Ising ring of six spins with a mode that reaches one spin

With Pauli matrices X, Y, Z, and no cut-off on the quanta, whose energy is the unit,
H = h + a†a + gV(a + a†), g = 2,
h = 0.25(X₁ + X₂ + X₃ + X₄ + X₅ + X₆) + 0.25(Z₁Z₂ + Z₁Z₆ + Z₂Z₃ + Z₃Z₄ + Z₄Z₅ + Z₅Z₆),
V = Z₁.
Enclose the lowest energy E.

Bounds are rounded outwards (lower ones down, upper ones up). Gaps come from the printed numbers.

h has the lowest level −1.932. With |A|² = A†A, dropping |a + gV|² leaves h − 4V² ≥ −5.932, where
V² = 1.
The bound ignores the commutators
C = [h, V] = −0.5iY₁,
D = [V, C] = −X₁,
C†C = 0.25.

Eigenstates have ⟨[H, Va]⟩ = ⟨(C − V)a − gV²⟩ = 0. Adding cg times this and its adjoint turns the square into |a + g(1 − c)V − gcC|², and leaves h − g²[(1 + c²)V² − c(1 − c)D + c²C†C]. Its lowest level, a lower bound on E for any c, is at least −5.888 at c = 0.02, −5.872 at 0.03, −5.851 at 0.05, −5.907 at 0.1 and −6.051 at 0.15 (near the best of eleven values tried, 30 ms in all). For c = 0.05 the operator is
h − 4.01V² + 0.19D − 0.01C†C = −4.0125 + 0.06X₁ + 0.25(X₂ + X₃ + X₄ + X₅ + X₆) + 0.25(Z₁Z₂ + Z₁Z₆ + Z₂Z₃ + Z₃Z₄ + Z₄Z₅ + Z₅Z₆).

The adiabatic bound works with the coordinate q = (a + a†)/2 instead. The zero-point energy of an oscillator of frequency κ gives a†a ≥ (1 − κ²)q² − (1 − κ)/2, and what is left can be minimized at each q. The lowest level of h + 4qV is concave in q, so it lies above its chords, and its slope is at most 4 in size. At q = 0, ±0.4, …, ±2.4 it is at least −1.932, −3.44, −5.033, −6.631, −8.229, −9.828, −11.428. With κ = 0.05 the worst piece is −1.828 − 4q + 0.9975q² − 0.475, at q ≈ 2.005, so E ≥ −6.314. A finer and wider grid gives −6.313 at κ = 0.05, and a coherent state at q = 2 gives E ≤ −5.827.

Ritz gives −3.411 with 1 quantum, −4.275 with 2, −5.200 with 4, −5.766 with 8 and −5.828006 with 16. From below, E ≥ x if every 64×64 pivot Fₙ = h + n − x − (n + 1)g²VFₙ₊₁⁻¹V is positive, where a completed square shows Fₙ ≥ n/2 for large n. With that and Ritz at 37 quanta, E is in [−5.8280181, −5.8280180] (0.2 s). Relative to the shift from h's level (≈ 3.90) the gaps are 2.7% (square), 0.59% (commutator) and 12% (adiabatic).

uncertified means | h | D
lowest level at c = 0 | −1.93 | 0.64
at c = 0.05 | −1.90 | 0.31
Ritz state, with ⟨a†a⟩ ≈ 4.0 | −1.83 | 0.03

As g varies, with the lower bounds on the left:
g | square | commutator (c) | adiabatic (κ) | E | coherent state
0.5 | −2.182 | −2.170 (0.15) | −2.436 (0.55) | [−2.144, −2.143] | −2.108
1 | −2.932 | −2.890 (0.15) | −3.278 (0.25) | [−2.846, −2.845] | −2.836
1.5 | −4.182 | −4.113 (0.1) | −4.554 (0.1) | [−4.082, −4.081] | −4.080
2 | −5.932 | −5.851 (0.05) | −6.313 (0.05) | [−5.829, −5.828] | −5.827
3 | −10.932 | −10.837 (0.03) | −11.324 (0.05) | [−10.826, −10.825] | −10.825
4 | −17.932 | −17.848 (0.02) | −18.326 (0) | [−17.826, −17.825] | −17.825